Anticommuting sets for ten Majorana fermions with seven couplings

The γᵢ are Hermitian, with γᵢγⱼ + γⱼγᵢ = 2δᵢⱼ, and act on 32 states, of both fermion parities. A string is a Hermitian product such as iγ₁γ₂, and squares to 1. Enclose the lowest eigenvalue E₀ of
  (a) H = −2γ₁γ₂γ₄γ₁₀ + 2γ₁γ₂γ₆γ₈ + γ₁γ₅γ₇γ₉ + 2γ₁γ₇γ₈γ₉ + γ₂γ₃γ₄γ₁₀ + γ₂γ₄γ₅γ₈ + 3γ₂γ₆γ₇γ₈
  (b) H = 2γ₁γ₂γ₄γ₁₀ − γ₁γ₂γ₆γ₈ + 2γ₁γ₅γ₇γ₉ − 2γ₁γ₇γ₈γ₉ − 2γ₂γ₃γ₄γ₁₀ − γ₂γ₄γ₅γ₈ − 2γ₂γ₆γ₇γ₈

Bounds are rounded outwards (lower ones down, upper ones up). Percentages come from the rounded numbers as printed.

(a) Giving each term its own lowest eigenvalue, E₀ ≥ −12. These terms anticommute:
  γ₁γ₂γ₄γ₁₀ with γ₁γ₅γ₇γ₉, γ₁γ₇γ₈γ₉, γ₂γ₃γ₄γ₁₀, γ₂γ₆γ₇γ₈
  γ₁γ₂γ₆γ₈ with γ₁γ₅γ₇γ₉, γ₂γ₃γ₄γ₁₀, γ₂γ₆γ₇γ₈
  γ₁γ₅γ₇γ₉ with γ₁γ₇γ₈γ₉, γ₂γ₄γ₅γ₈, γ₂γ₆γ₇γ₈
  γ₁γ₇γ₈γ₉ with γ₂γ₄γ₅γ₈
  γ₂γ₃γ₄γ₁₀ with γ₂γ₆γ₇γ₈
A sum Σ aP of mutually anticommuting strings squares to Σ a², so it is at least −√(Σ a²). Splitting the terms into such groups,
  2γ₁γ₂γ₆γ₈ + 3γ₂γ₆γ₇γ₈ + γ₂γ₃γ₄γ₁₀ ≥ −√(4 + 9 + 1) = −√14
  γ₁γ₅γ₇γ₉ + 2γ₁γ₇γ₈γ₉ − 2γ₁γ₂γ₄γ₁₀ ≥ −√(1 + 4 + 4) = −3
  γ₂γ₄γ₅γ₈ ≥ −1
and E₀ ≥ −4 − √14 ≥ −7.7417.

Putting a = ⟨P⟩ gives Σ⟨P⟩² ≤ 1 on any such set. These inequalities can be added with weights, even where the sets overlap. The weighted sets
  1 × {γ₁γ₂γ₆γ₈, γ₁γ₅γ₇γ₉, γ₂γ₆γ₇γ₈}
  2 × {γ₁γ₅γ₇γ₉, γ₁γ₇γ₈γ₉, γ₂γ₄γ₅γ₈}
  2 × {γ₁γ₂γ₄γ₁₀, γ₁γ₅γ₇γ₉, γ₁γ₇γ₈γ₉}
  3 × {γ₁γ₂γ₆γ₈, γ₂γ₃γ₄γ₁₀, γ₂γ₆γ₇γ₈}
  2 × {γ₁γ₂γ₄γ₁₀, γ₂γ₃γ₄γ₁₀, γ₂γ₆γ₇γ₈}
add up to 4⟨γ₁γ₂γ₄γ₁₀⟩² + 4⟨γ₁γ₂γ₆γ₈⟩² + 5⟨γ₁γ₅γ₇γ₉⟩² + 4⟨γ₁γ₇γ₈γ₉⟩² + 5⟨γ₂γ₃γ₄γ₁₀⟩² + 2⟨γ₂γ₄γ₅γ₈⟩² + 6⟨γ₂γ₆γ₇γ₈⟩² ≤ 10. By Cauchy–Schwarz, with each squared coupling divided by its coefficient in that sum,
  ⟨H⟩² ≤ 10·(4/4 + 4/4 + 1/5 + 4/4 + 1/5 + 1/2 + 9/6) = 54,
so E₀ ≥ −3√6 ≥ −7.3485.

For an upper bound, start from the uniform mixture with γ₂γ₆γ₇γ₈ = γ₁γ₇γ₈γ₉ = −1. With c = cos θ and s = sin θ, U = exp(iθG/2) has U†PU = cP + i·sPG if P anticommutes with G. Apply U in turn for
  G = iγ₁γ₇, c₁ = 4/5, s₁ = −3/5
  G = iγ₂γ₄γ₇γ₈γ₉γ₁₀, c₂ = 12/13, s₂ = 5/13
  G = iγ₁γ₂γ₄γ₅γ₇γ₉, c₃ = 12/13, s₃ = 5/13
  G = iγ₃γ₄γ₆γ₇γ₈γ₁₀, c₄ = 24/25, s₄ = −7/25
Only products of the fixed strings have nonzero means in the starting state, so ⟨γ₁γ₂γ₄γ₁₀⟩ = s₂c₃ = 60/169, ⟨γ₁γ₂γ₆γ₈⟩ = s₁ = −3/5, ⟨γ₁γ₅γ₇γ₉⟩ = 0, ⟨γ₁γ₇γ₈γ₉⟩ = −c₂c₃ = −144/169, ⟨γ₂γ₃γ₄γ₁₀⟩ = c₁c₂s₄ = −336/1625, ⟨γ₂γ₄γ₅γ₈⟩ = −c₂s₃ = −60/169, ⟨γ₂γ₆γ₇γ₈⟩ = −c₁c₂c₄ = −1152/1625. This gives ⟨H⟩ = −2·(60/169) + 2·(−3/5) + 2·(−144/169) − 336/1625 − 60/169 + 3·(−1152/1625) ≤ −6.3027.

Hence −7.3485 ≤ E₀ ≤ −6.3027, a gap of 17% of the trial energy's depth below the spectrum's mean (at 0). Numerically (uncertified) E₀ ≈ −6.9434, so the upper bound has 61% of the slack.

(b) Term by term, E₀ ≥ −12. Grouping the terms,
  −γ₁γ₂γ₆γ₈ − 2γ₂γ₆γ₇γ₈ − 2γ₂γ₃γ₄γ₁₀ ≥ −√(1 + 4 + 4) = −3
  2γ₁γ₅γ₇γ₉ − 2γ₁γ₇γ₈γ₉ + 2γ₁γ₂γ₄γ₁₀ ≥ −√(4 + 4 + 4) = −2√3
  −γ₂γ₄γ₅γ₈ ≥ −1
and E₀ ≥ −4 − 2√3 ≥ −7.4642.

The weighted sets
  1 × {γ₁γ₅γ₇γ₉, γ₁γ₇γ₈γ₉, γ₂γ₄γ₅γ₈}
  1 × {γ₁γ₂γ₄γ₁₀, γ₁γ₅γ₇γ₉, γ₁γ₇γ₈γ₉}
  1 × {γ₁γ₂γ₆γ₈, γ₂γ₃γ₄γ₁₀, γ₂γ₆γ₇γ₈}
  1 × {γ₁γ₂γ₄γ₁₀, γ₂γ₃γ₄γ₁₀, γ₂γ₆γ₇γ₈}
add up to 2⟨γ₁γ₂γ₄γ₁₀⟩² + ⟨γ₁γ₂γ₆γ₈⟩² + 2⟨γ₁γ₅γ₇γ₉⟩² + 2⟨γ₁γ₇γ₈γ₉⟩² + 2⟨γ₂γ₃γ₄γ₁₀⟩² + ⟨γ₂γ₄γ₅γ₈⟩² + 2⟨γ₂γ₆γ₇γ₈⟩² ≤ 4. By Cauchy–Schwarz,
  ⟨H⟩² ≤ 4·(4/2 + 1 + 4/2 + 4/2 + 4/2 + 1 + 4/2) = 48,
so E₀ ≥ −4√3 ≥ −6.9283.

For an upper bound, start from the uniform mixture with γ₂γ₄γ₅γ₈ = γ₁γ₂γ₆γ₈ = 1, γ₁γ₂γ₄γ₁₀ = −1. Apply U in turn for
  G = iγ₁γ₇, c₁ = 4/5, s₁ = 3/5
  G = iγ₁γ₂γ₄γ₅γ₇γ₉, c₂ = 4/5, s₂ = −3/5
  G = iγ₁γ₃γ₄γ₆γ₈γ₁₀, c₃ = 4/5, s₃ = 3/5
  G = iγ₁γ₂γ₄γ₇γ₈γ₉, c₄ = 12/13, s₄ = −5/13
Then ⟨γ₁γ₂γ₄γ₁₀⟩ = −c₁c₂c₃c₄ = −768/1625, ⟨γ₁γ₂γ₆γ₈⟩ = c₁c₃c₄ = 192/325, ⟨γ₁γ₅γ₇γ₉⟩ = c₂s₄ = −4/13, ⟨γ₁γ₇γ₈γ₉⟩ = −s₂ = 3/5, ⟨γ₂γ₃γ₄γ₁₀⟩ = c₁s₃ = 12/25, ⟨γ₂γ₄γ₅γ₈⟩ = c₂c₄ = 48/65, ⟨γ₂γ₆γ₇γ₈⟩ = s₁c₄ = 36/65. This gives ⟨H⟩ = 2·(−768/1625) − 192/325 + 2·(−4/13) − 2·(3/5) − 2·(12/25) − 48/65 − 2·(36/65) ≤ −6.1575.

Hence −6.9283 ≤ E₀ ≤ −6.1575, a gap of 13% of the trial energy's depth below the spectrum's mean (at 0). Numerically E₀ ≈ −6.4679, so the lower bound has 60% of the slack.